Bound states of a waveguide junction with three leads

· · · · A · ·
· · B C D · ·
← E F G H I ·
· J K L · M N
← O · ↓ · P ·

A to P are unit squares. Each arrow continues its row or column to infinity. With hard walls, bound the eigenvalues λₙ of −∇² below the continuum.

Bounds are rounded outwards (lower ones down, upper ones up). Gaps and binding energies come from the printed numbers.

The leads are 1 wide, so the continuum's edge is π² = 9.869604. Cutting off the leads and separating these pieces, with Neumann conditions on all sides that aren't entirely wall, can only lower any level that lies below the edge:

piece | size | hard on | levels/π²
A | 1×1 | left, right, top | too high: 1 + (1/2)² = 5/4
BCD, JKL | 3×1 | left, right | (1/3)² + 0 = 1/9; (2/3)² + 0 = 4/9; too high: 1 + 0 = 1
EFGHI | 5×1 | right | (1/10)² + 0 = 1/100; (3/10)² + 0 = 9/100; (1/2)² + 0 = 1/4; (7/10)² + 0 = 49/100; (9/10)² + 0 = 81/100; too high: (1/10)² + 1 = 101/100
MN | 2×1 | left, right | (1/2)² + 0 = 1/4; too high: 1 + 0 = 1
O | 1×1 | right, bottom | (1/2)² + (1/2)² = 1/2; too high: (1/2)² + (3/2)² = 5/2
P | 1×1 | left, right, bottom | too high: 1 + (1/2)² = 5/4

With eleven values below 1, at most eleven levels lie there. Hard walls around CDGH (2×2, with 1/2) and EFJK (2×2, with 1/2) prove at least two.

Cut each lead off. A hard wall at the cut raises the levels. A Robin wall with the coefficient κ = √(t − ε), where t is that lead's threshold, can only lower any level that lies below the energy ε. With ε at the edge, finite elements (Lehmann–Goerisch from below, Ritz from above) bracket the count:

lead kept, in widths | Robin levels ≥ | hard levels ≤ | count | time
0 | 2.169, 3.926, 5.670, 6.307, 7.748, 8.119, 9.302, 9.464, 10.40 | 2.276, 4.130, 6.316, 6.873, 7.787, 9.609, 9.811, 10.90 | 7 to 8 | 0.6 s
1/2 | 2.227, 4.033, 6.049, 6.479, 7.772, 8.694, 9.415, 9.626, 10.33 | 2.233, 4.049, 6.131, 6.557, 7.779, 9.201, 9.604, 10.29 | 7 to 8 | 0.8 s
3/2 | 2.229, 4.040, 6.090, 6.514, 7.774, 8.879, 9.462, 9.696, 10.18 | 2.231, 4.041, 6.093, 6.517, 7.777, 8.949, 9.512, 9.911 | 7 to 8 | 0.9 s

Putting ε at each level gives the lower bounds below, and trial tails that decay at the rate κ give the upper ones. Binding is the edge minus the upper bound.

n | κ | lower | upper | binding/edge | gap/binding
1 | 2.763 | 2.22999 | 2.23001 | 77.4% | 0.00026%
2 | 2.414 | 4.04086 | 4.04089 | 59.1% | 0.00051%
3 | 1.943 | 6.09116 | 6.09124 | 38.3% | 0.0021%
4 | 1.831 | 6.51524 | 6.51534 | 34.0% | 0.0030%
5 | 1.446 | 7.77544 | 7.77578 | 21.2% | 0.016%
6 | 0.9782 | 8.91224 | 8.91238 | 9.70% | 0.015%
7 | 0.6206 | 9.48408 | 9.48423 | 3.90% | 0.039%
8 | 0.3354 | 9.75693 | 9.75703 | 1.14% | 0.089%

So exactly eight levels lie below the edge, and the hard walls miss one. The maps give the trial probabilities in percent (uncertified), with the sign of ψ, or ± where both signs matter.

n = 1, with under 1% in the leads:
 ·  ·  · <1  ·  ·
 ·  5 11  3  ·  ·
 4 26 26  4 <1  ·
 3 11  7  · <1 <1
<1  ·  ·  · <1  ·

n = 2, with under 1% in the leads (rounding makes the sum 98%):
  ·   ·   ·  <1   ·   ·
  ·  +1 +15 +12   ·   ·
−10 −11 +12 +11  <1   ·
−11 −14  −1   ·  <1  <1
 <1   ·   ·   ·  <1   ·

n = 3, with 2% in the leads:
  ·   ·   ·  +1   ·   ·
  ·  −1  ±4 +13   ·   ·
+15  ±7  ±9 +10  +1   ·
+18  ±6 −11   ·  <1  <1
 +2   ·   ·   ·  <1   ·

n = 4, with 2% in the leads:
  ·   ·   ·  <1   ·   ·
  · −20 −10  +3   ·   ·
 −2 −14  ±9  +8  +1   ·
 <1 +10 +20   ·  +1  <1
 <1   ·   ·   ·  <1   ·

n = 5, with under 1% in the leads:
  ·   ·   ·  <1   ·   ·
  ·  +1  −1  −2   ·   ·
 <1  +2  ±1  +3 +20   ·
 −1  <1  <1   · +53 +10
 <1   ·   ·   ·  +6   ·

n = 6, with 17% in the leads:
  ·   ·   ·  <1   ·   ·
  ·  +1  +4  −2   ·   ·
 −6  −7  +1  −3  <1   ·
+19  ±2  +1   ·  +2  +1
+34   ·   ·   ·  <1   ·

n = 7, with 10% in the leads:
  ·   ·   ·  +6   ·   ·
  ·  +2  +8 +21   ·   ·
 −7  ±1 −19  −8  −1   ·
 ±1  +9  ±3   ·  +2  +1
 −1   ·   ·   ·  <1   ·

n = 8, with 45% in the leads:
  ·   ·   ·  <1   ·   ·
  ·  ±1  +5  ±1   ·   ·
+12  −7  ±1  −7  −3   ·
 ±2  ±2  +8   ·  +3  +1
 −1   ·   ·   ·  +1   ·